Freezing one spin at a time: a lower bound for an 11-site piece of the triangular lattice in the attractive Hubbard model

The sites, with one orbital each, lie on a triangular grid:

     1
   2   3
 4   5   6   7   8
           9  10
        11

The 17 nearest-neighbour bonds are 1–2–3, 4–5–6–7–8, 9–10, 1–3, 2–4, 2–5, 3–5, 3–6, 6–9, 7–9, 7–10, 8–10 and 9–11. The Hamiltonian is H = −t Σ hᵢⱼ + U Σ nᵢ↑nᵢ↓, where hᵢⱼ = Σσ (c†ᵢσ cⱼσ + h.c.) hops along a bond. Here t = 1 and U = −2, so energies are in units of t.

We bound E₀, the lowest energy of this finite lattice model with eight electrons, from below using only 11×11 matrices.

Bounds are rounded outwards (lower ones down, upper ones up), unless marked “about”. Gaps and percentages come from the printed numbers.

The one-electron levels are −3.459, −2.775, −0.901, −0.618, −0.482, 0.558, 0.852, 1.423, 1.618, 1.707 and 2.076, so eight free electrons close a shell below a gap of 0.136. Minimizing the one-body part and the interaction separately gives about −23.51. From above, the best determinant found gives −18.734 and a Lanczos vector of spin 0 over 108,900 determinants gives E₀ ≤ −19.282, a correlation energy of 0.548.

Every multiplet has a state with four electrons of each spin. Write H = H↑ + H↓, where H↑ has the up spins' one-body terms and half of the interaction. The down electrons don't move in H↑ (a Falicov–Kimball model), so its minimum is found by freezing them on four sites, lowering those by 1, and filling the lowest four levels. H↓ has the same minimum. There are 330 patterns, in 204 symmetry classes, and all were bounded in interval arithmetic in 0.01 s. These are the lowest eight and the highest two. A bond is cut if just one of its ends holds a frozen electron.

frozen on | equivalent patterns | bonds cut | moving electrons there | energy ≥
{3, 4, 8, 9} | 2 | 12 | 2.48 | −9.8719
{1, 4, 6, 10} | 1 | 11 | 2.44 | −9.8541
{2, 6, 10, 11} | 1 | 12 | 2.51 | −9.8292
{1, 4, 6, 8} | 1 | 10 | 2.36 | −9.8272
{2, 6, 8, 11} | 1 | 11 | 2.46 | −9.8247
{1, 4, 8, 9} | 1 | 10 | 2.36 | −9.8198
{1, 3, 4, 6} | 2 | 8 | 2.29 | −9.7906
{3, 4, 6, 8} | 2 | 10 | 2.34 | −9.7893
{3, 7, 8, 10} | 2 | 7 | 1.78 | −9.3458
{2, 7, 8, 10} | 1 | 7 | 1.91 | −9.2892

With {3, 4, 8, 9} frozen, the filled levels are −3.833, −3.199, −1.526 and −1.314, and the next is −0.569. No pattern cuts more than its 12 bonds. Before rounding, the filled levels add up to the table's first energy, so E₀ ≥ 2×(−9.8719) = −19.7438. That closes 89% of the distance from −23.51 to the upper bound and leaves 84% of the correlation energy.

Nothing yet makes the frozen and the moving electrons share one density, as the two spins do at Sᶻ = 0 in any multiplet. Adding Σ wᵢ(nᵢ↑ − nᵢ↓) to H↑ and subtracting it from H↓ leaves H unchanged, and keeps the halves mirror images. A moving electron now pays wᵢ and a frozen one −wᵢ. The table gives mean densities per spin and site for the pattern above, each rounded on its own, and tuned values of w, with w₁ = 0.

equivalent sites | frozen | moving | trial state | w
1, 4 | 1/2 | 0.45 | 0.48 | 0
2 | 0 | 0.24 | 0.31 | 0.06
3, 5 | 1/2 | 0.39 | 0.34 | 0.09
6 | 0 | 0.23 | 0.41 | −0.03
7 | 0 | 0.25 | 0.29 | 0.09
8 | 1 | 0.64 | 0.42 | −0.09
9 | 1 | 0.57 | 0.37 | −0.1
10 | 0 | 0.23 | 0.33 | 0.02
11 | 0 | 0.15 | 0.21 | −0.19

lowest patterns now | bonds cut | filled levels' sum ≥ | Σw over the pattern | energy ≥
{2, 6, 7, 11} | 11 | −9.8862 | −0.07 | −9.8162
{3, 4, 7, 9} | 12 | −9.7348 | 0.08 | −9.8148
{3, 4, 8, 9} | 12 | −9.9145 | −0.1 | −9.8145
{2, 6, 10, 11} | 12 | −9.9542 | −0.14 | −9.8142
{3, 4, 7, 11} | 11 | −9.8240 | −0.01 | −9.8140
{3, 4, 7, 8} | 10 | −9.7226 | 0.09 | −9.8126

So E₀ ≥ 2×(−9.8162) = −19.6324, and the gap shrinks by 24%, to 64% of the correlation energy. For other U and electron numbers N the same steps give:

U | N | a lowest pattern at w = 0 | bonds cut | E₀ ≥ | with tuned w | E₀ ≤ (determinant)
−4 | 8 | {3, 4, 8, 9} | 12 | −25.192 | −25.070 | −22.947
0.5 | 8 | {2, 7, 10, 11} | 10 | −14.968 | −14.872 | −14.746
2 | 8 | {7, 8, 9, 11} | 5 | −13.748 | −13.602 | −12.825
4 | 8 | {7, 8, 9, 11} | 5 | −12.628 | −12.416 | −10.712
8 | 8 | {3, 8, 9, 11} | 9 | −11.341 | −11.022 | −8.080
16 | 8 | {8, 9, 10, 11} | 4 | −10.456 | −9.829 | −6.229
−2 | 2 | {3} | 4 | −7.358 | −7.281 | −7.184
−2 | 4 | {2, 7} | 8 | −13.774 | −13.556 | −13.350
−2 | 6 | {2, 6, 10} | 11 | −16.963 | −16.801 | −16.157
−2 | 10 | {1, 4, 6, 10, 11} | 12 | −22.416 | −22.015 | −21.322
−2 | 12 | {1, 4, 6, 8, 9, 11} | 11 | −23.698 | −23.172 | −22.567
−2 | 14 | {1, 3, 4, 6, 8, 10, 11} | 12 | −24.196 | −23.784 | −23.175